A one-dimensional cluster A₂B₂C with contact forces

The real line holds two bosons A of mass 2, two bosons B of mass 3 and one particle C of mass 2. H = Σpᵢ²/2mᵢ + Σgᵢⱼδ(xᵢ − xⱼ) over ten pairs (ħ = 1), where g(AA) = 0, g(AB) = −1, g(AC) = 2, g(BB) = 0 and g(BC) = −2. Is A₂B₂C stable, and where is the bottom E of its spectrum?

Decimal bounds are rounded outwards (lower ones down, upper ones up). Percentages come from the printed bounds.

A pair of reduced mass μ has the cusp exp(−κ|x|), with κ = −μg: κ(AA) = 0 × 1 = 0, κ(AB) = 1 × 6/5 = 6/5, κ(AC) = −2 × 1 = −2, κ(BB) = 0 × 3/2 = 0 and κ(BC) = 2 × 6/5 = 12/5. So AB is bound at −½ × 6/5 × 1 = −3/5 and BC is bound at −½ × 12/5 × 2 = −12/5.

Hall–Post: the internal kinetic energy is the sum of the pairs' relative ones with weights (mᵢ + mⱼ)/12, and each weight divides that pair's energy. Dropping the AC repulsion leaves E ≥ −4 × (3/5)/(5/12) − 2 × (12/5)/(5/12) = −432/25 = −17.2800.

Barta: E is at least the least Hψ/ψ of any positive ψ. The product ψ of the ten cusps cancels every δ, and decays in each gap at the rate a = Σκ of the pairs spanning it. With vᵢ = −∂ᵢ ln ψ/mᵢ, the 16 orderings up to reflection have
ordering | a | v | Hψ/ψ = −Σ½mv² | probability, rounded to sum to 1
AABBC | 2/5, 4/5, 4/5, 4/5 | −1/5, −1/5, 0, 0, 2/5 | −6/25 | 0.5607
AABCB | 2/5, 4/5, 4/5, 24/5 | −1/5, −1/5, 0, −2, 8/5 | −198/25 | 0.0934
AACBB | 2/5, 4/5, 48/5, 24/5 | −1/5, −1/5, −22/5, 8/5, 8/5 | −678/25 | 0.0078
ABABC | 2/5, 14/5, 4/5, 4/5 | −1/5, −4/5, 1, 0, 2/5 | −54/25 | 0.1602
ABACB | 2/5, 14/5, 4/5, 24/5 | −1/5, −4/5, 1, −2, 8/5 | −246/25 | 0.0267
ABBAC | 2/5, 14/5, 26/5, 4/5 | −1/5, −4/5, −4/5, 11/5, 2/5 | −174/25 | 0.0246
ABBCA | 2/5, 14/5, 26/5, 2/5 | −1/5, −4/5, −4/5, 12/5, 1/5 | −194/25 | 0.0493
ABCAB | 2/5, 14/5, 14/5, 24/5 | −1/5, −4/5, 0, −1, 8/5 | −146/25 | 0.0076
ABCBA | 2/5, 14/5, 14/5, 2/5 | −1/5, −4/5, 0, 4/5, 1/5 | −2 | 0.0458
ACABB | 2/5, 26/5, 48/5, 24/5 | −1/5, −12/5, −11/5, 8/5, 8/5 | −458/25 | 0.0012
ACBAB | 2/5, 26/5, 14/5, 24/5 | −1/5, −12/5, 4/5, −1, 8/5 | −58/5 | 0.0041
BAABC | 24/5, 14/5, 4/5, 4/5 | −8/5, 1, 1, 0, 2/5 | −6 | 0.0134
BAACB | 24/5, 14/5, 4/5, 24/5 | −8/5, 1, 1, −2, 8/5 | −342/25 | 0.0022
BABAC | 24/5, 14/5, 26/5, 4/5 | −8/5, 1, −4/5, 11/5, 2/5 | −54/5 | 0.0021
BACAB | 24/5, 14/5, 14/5, 24/5 | −8/5, 1, 0, −1, 8/5 | −242/25 | 0.0003
BBAAC | 24/5, 48/5, 26/5, 4/5 | −8/5, −8/5, 11/5, 11/5, 2/5 | −438/25 | 0.0006
The least value, in AACBB, proves E ≥ −678/25 = −27.1200. The probabilities go as 1/Πa, halved for ABCBA and BACAB with no separate mirror image, and averaging with their unrounded values gives E ≤ −2.6006.

The v need not be a gradient. Squaring ∂ᵢ + mᵢvᵢ proves E ≥ −max Σ½mv² whenever the separation speeds of two neighbours, before and after their exchange, add up to at least −2g: 0 for AA, 2 for AB, −4 for AC, 0 for BB and 4 for BC. The optimum rounds to this, with v reversed and negated in mirror images.
ordering | v | Σ½mv²
AABBC | −0.73, −0.73, −0.27, −0.27, 2.26 | 6.3921
AABCB | −0.72, −0.72, −0.86, 0.21, 1.68 | 6.4239
AACBB | −0.02, −0.02, −2.18, 0.75, 0.75 | 6.4407
ABABC | −1.16, −0.92, 0.62, 0.02, 1.86 | 6.4598
ABACB | −0.85, −0.74, 1.4, −1.08, 1.08 | 6.4199
ABBAC | −1.06, −0.44, −0.44, 2.16, 0.23 | 6.4229
ABBCA | −0.77, −0.54, −0.54, 2.22, 0.15 | 6.4186
ABCAB | −0.68, −0.99, 0.73, −0.79, 1.49 | 6.4197
ABCBA | −0.96, −1.24, 0, 1.24, 0.96 | 6.456
ACABB | 0, −0.27, −2.11, 0.8, 0.8 | 6.445
ACBAB | 0, −1.9, 0.38, −0.53, 1.24 | 6.4139
BAABC | −1.51, 0.25, 0.25, 0.06, 1.69 | 6.40665
BAACB | −1.08, 0.81, 0.81, −1.42, 0.95 | 6.43195
BABAC | −1.25, 0.13, −0.18, 2.01, 0 | 6.44935
BACAB | −0.92, 1.39, 0, −1.39, 0.92 | 6.4034
BBAAC | −0.92, −0.92, 1.39, 1.39, 0 | 6.4034
In AACBB, for instance, AA has 2 × 0 = 0, AC has −2.16 − 1.84 = −4 with ACABB, CB has 2.93 + 1.07 = 4 with AABCB and BB has 2 × 0 = 0. Hence E ≥ −6.4598.

For an upper bound, let the rate in a gap depend freely on the two groups that it separates: a = 0.91 for A–AB₂C, 4.2 for B–A₂BC, 3.2 for C–A₂B₂, 1.8 for A₂–B₂C, 3.7 for AB–ABC, 5.3 for AC–AB₂, 7.2 for B₂–A₂C and 2.8 for BC–A₂B.
ordering | probability | v | Σ½mv² | contacts Σga
AABBC | 0.1785 | −0.455, −0.445, −1/3, −2/15, 1.6 | 3.158 | −1.8 − 6.4 = −8.2
AABCB | 0.1360 | −0.455, −0.445, −1/3, −0.7, 1.4 | 4.002 | −1.8 − 5.6 − 8.4 = −15.8
AACBB | 0.0529 | −0.455, −0.445, −2.7, 1, 1.4 | 12.14 | 3.6 − 14.4 = −10.8
ABABC | 0.0869 | −0.455, −0.93, 0.45, −2/15, 1.6 | 4.294 | −0.91 − 3.7 − 2.8 − 6.4 = −13.81
ABACB | 0.0662 | −0.455, −0.93, 0.45, −0.7, 1.4 | 5.137 | −0.91 − 3.7 + 5.6 − 8.4 = −7.41
ABBAC | 0.0459 | −0.455, −0.93, −8/15, 1.05, 1.6 | 5.594 | −0.91 − 5.3 + 6.4 = 0.19
ABBCA | 0.1614 | −0.455, −0.93, −8/15, 2.195, 0.455 | 6.956 | −0.91 − 10.6 + 1.82 = −9.69
ABCAB | 0.0501 | −0.455, −0.93, 0, −0.25, 1.4 | 4.507 | −0.91 − 7.4 + 7.4 − 4.2 = −5.11
ABCBA | 0.1156 | −0.455, −0.93, 0, 0.93, 0.455 | 3.009 | −0.91 − 7.4 − 7.4 − 0.91 = −16.62
ACABB | 0.0180 | −0.455, −2.195, −0.95, 1, 1.4 | 10.37 | 1.82 + 10.6 − 7.2 = 5.22
ACBAB | 0.0350 | −0.455, −2.195, 8/15, −0.25, 1.4 | 8.454 | 1.82 − 10.6 − 3.7 − 4.2 = −16.68
BAABC | 0.0188 | −1.4, 0.25, 0.45, −2/15, 1.6 | 5.792 | −4.2 − 2.8 − 6.4 = −13.4
BAACB | 0.0143 | −1.4, 0.25, 0.45, −0.7, 1.4 | 6.635 | −4.2 + 5.6 − 8.4 = −7
BABAC | 0.0099 | −1.4, 0.25, −8/15, 1.05, 1.6 | 7.092 | −4.2 − 3.7 − 5.3 + 6.4 = −6.8
BACAB | 0.0054 | −1.4, 0.25, 0, −0.25, 1.4 | 6.005 | −4.2 + 7.4 + 7.4 − 4.2 = 6.4
BBAAC | 0.0051 | −1.4, −1, 0.95, 1.05, 1.6 | 9.005 | −7.2 + 6.4 = −0.8
The unrounded entries give E ≤ −5.2344, and sums of 3, 8 and 24 such functions, with identical particles told apart and then symmetrized, give −5.4052, −5.5611 and −5.6019 (2.6 s).

Against E ≤ −5.6019, relative gaps are 208% for Hall–Post, 384% for Barta and 15% for the unrounded v, whose bound is −6.4251 (30 ms). Dropping the AC repulsion lowers that to −9.357.

The same bound on the fragments gives thresholds of at least −5.8183 for A + AB₂C, at least −5.3334 for A₂ + B₂C, at least −3.6523 for BC + A₂B, at least −3.1774 for AB + ABC, at least −3.0076 for C + A₂B₂, at least −2.8054 for B + A₂BC, at least −1.3334 for AC + AB₂ and 0 for B₂ + A₂C. The upper bound is not below the value for A + AB₂C, so stability is left open.